Bose–Bose mixture on the square lattice with diagonals at filling 1/4 + 1/4

Each site of the infinite square lattice with diagonals (both diagonals of every square are bonds) holds any number of bosons a and b, with n = n_a + n_b. A site has 4 side bonds and 4 diagonal bonds.
H = −Σ_side K_ij − Σ_diagonal K_ij + Σ u_i, with K_ij = a_i†a_j + b_i†b_j + h.c. and u = 30n_a(n_a − 1) + 60n_b(n_b − 1) + 30n_a n_b.
Bound e, the lowest energy per site at mean density ⟨n_a⟩ = 1/4 and ⟨n_b⟩ = 1/4.

Bounds and percentage ranges are rounded outwards (lower ends down, upper ends up), and the tail's coefficients down. Gaps and other percentages come from the printed numbers.

Anderson's bound writes H as a sum of overlapping cluster Hamiltonians h, each at least its lowest level. Single bonds need no chemical potential here. Each h conserves N = Σ n, so small N can be diagonalized (levels at or near the minimum are rounded down, to certified floors). For the tail of large N, h is bounded by a sum of one-site floors, since ±K_ij ≤ n_i + n_j, and minimizing over the composition gives u ≥ (105/4)n² − 30n_a − 60n_b. Of the coefficients of n_a and n_b, the lower is used for n.
A side bond has h = −K₁₂ + (1/8)(u₁ + u₂). On |a, b⟩, |ab, 0⟩ (symmetrized) it is [0, −2; −2, 15/4]. For N = 0…4 the lowest levels, with their (N_a, N_b), are 0, −1.0001 (1, 0), −0.866 (1, 1), 2.153 (2, 1), 6.735 (2, 2). For whole n the floor is 3.28125n² − 8.5n ≥ 8n − 19.969 on each end, so h ≥ 8N − 39.938, which is at least 0.062 from N = 5 on.
A diagonal bond has the same h as a side bond.
So e ≥ 2 × (−1.0001) + 2 × (−1.0001) ≥ −4.001.

Trial states bound e from above. The best Gutzwiller product of one-site states that was found has probabilities P(0), P(1), … ≈ 0.510, 0.481, 0.009, <0.001, … with |⟨a⟩| = 0.42 and |⟨b⟩| = 0.41. From its unrounded amplitudes, on-site energy 0.352 and hopping −2.723 give e ≤ −2.371. Products of clusters of 2 sites, holding 1/4 of the diagonal bonds, give −2.380. Those of 3 sites, holding 1/3 of the side bonds and 1/6 of the diagonal bonds, give −2.390. Those of 4 sites, holding 1/2 of the side bonds and 1/4 of the diagonal bonds, give −2.403.

In the table, a cluster's bonds first have equal weights within a class, each with its share of its ends. Then each u, n_a, n_b and bond gets its own weight. The chemical potential is optimized for every entry. Sectors up to the listed N are certified one by one, on symmetric states, which hold the lowest level by Perron–Frobenius. A 4-clique is four mutually bonded sites, and also counts as two triangles on one bond. Gaps from the reweighted bounds to −2.403 are relative to T = 2.75, the size of the hopping energy in the cluster product.
clusters | sites | N ≤ | states in the largest sector | e ≥ (equal) | e ≥ (reweighted) | gap | seconds
bonds | 2, 2 | 18 | 50 | −4.001 | −4.001 | 58% | 1
pairs of adjacent bonds of one class | 3, 3 | 8 | 117 | −3.244 | −3.243 | 31% | 0.7
triangles | 3 | 8 | 117 | −3.208 | −3.207 | 29% | 0.4
4-cliques | 4 | 10 | 428 | −3.189 | −3.189 | 29% | 0.5
two triangles on one bond | 4, 4, 4 | 10 | 1640 | −3.188 | −3.167 | 28% | 7

Once averaged over the lattice's symmetries, a state has the same ⟨n⟩, ⟨u⟩ and ⟨K⟩ throughout each class, and reweighting exploits that. The optimum of the equally weighted two triangles on one bond has these uncertified averages:
part | averages | its best share of the class's u or K
α: 2 sites of degree 2 | ⟨n⟩ = 0.50, ⟨u⟩ = 0.289 | 0.15
β: 1 site of degree 3 | ⟨n⟩ = 0.50, ⟨u⟩ = 0.326 | 0.07
γ: 1 site of degree 3 | ⟨n⟩ = 0.50, ⟨u⟩ = 0.355 | 0.27
2 side bonds α–β | ⟨K⟩ = 0.88 | <0.01
2 diagonal bonds α–γ | ⟨K⟩ = 0.89 | 0.66
1 side bond β–γ | ⟨K⟩ = 0.84 | 0.32
δ: 4 sites of degree 3 | ⟨n⟩ = 0.50, ⟨u⟩ = 0.325 | 0.28
4 side bonds δ–δ | ⟨K⟩ = 0.85 | 0.38
2 diagonal bonds δ–δ | ⟨K⟩ = 0.90 | 0.19
ε: 2 sites of degree 2 | ⟨n⟩ = 0.50, ⟨u⟩ = 0.272 | 0.07
ζ: 2 sites of degree 3 | ⟨n⟩ = 0.50, ⟨u⟩ = 0.329 | 0.16
2 side bonds ε–ζ | ⟨K⟩ = 0.84 | 0.15
2 diagonal bonds ε–ζ | ⟨K⟩ = 0.91 | 0.15
1 side bond ζ–ζ | ⟨K⟩ = 0.83 | 0.15
After reweighting, ⟨u⟩ = 0.336 on sites, ⟨K⟩ = 0.87 to 0.88 on side bonds and ⟨K⟩ = 0.88 on diagonal bonds. Leaving the weights of n, of u or of the bonds unoptimized gives −3.174, −3.182 or −3.187. With all weights free, also making equivalent sites agree on every P(n) up to n = 4 adds nothing visible. Thus −3.167 ≤ e ≤ −2.403, and the Gutzwiller bound is too high by 1.1% to 29% of T.

With the hopping scaled by s, using reweighted 4-cliques:
s | e ≥ | Gutzwiller e ≤
1/4 | −0.720 | −0.523
1/2 | −1.501 | −1.093
3/4 | −2.327 | −1.710
5/4 | −4.077 | −3.070
3/2 | −4.985 | −3.803
2 | −6.843 | −5.351
As e is concave in s, the true hopping energy at s = 1 is at least (−6.843 + 2.403)/1 = −4.44 and at most (−2.403 + 0.72)/0.75 = −2.244.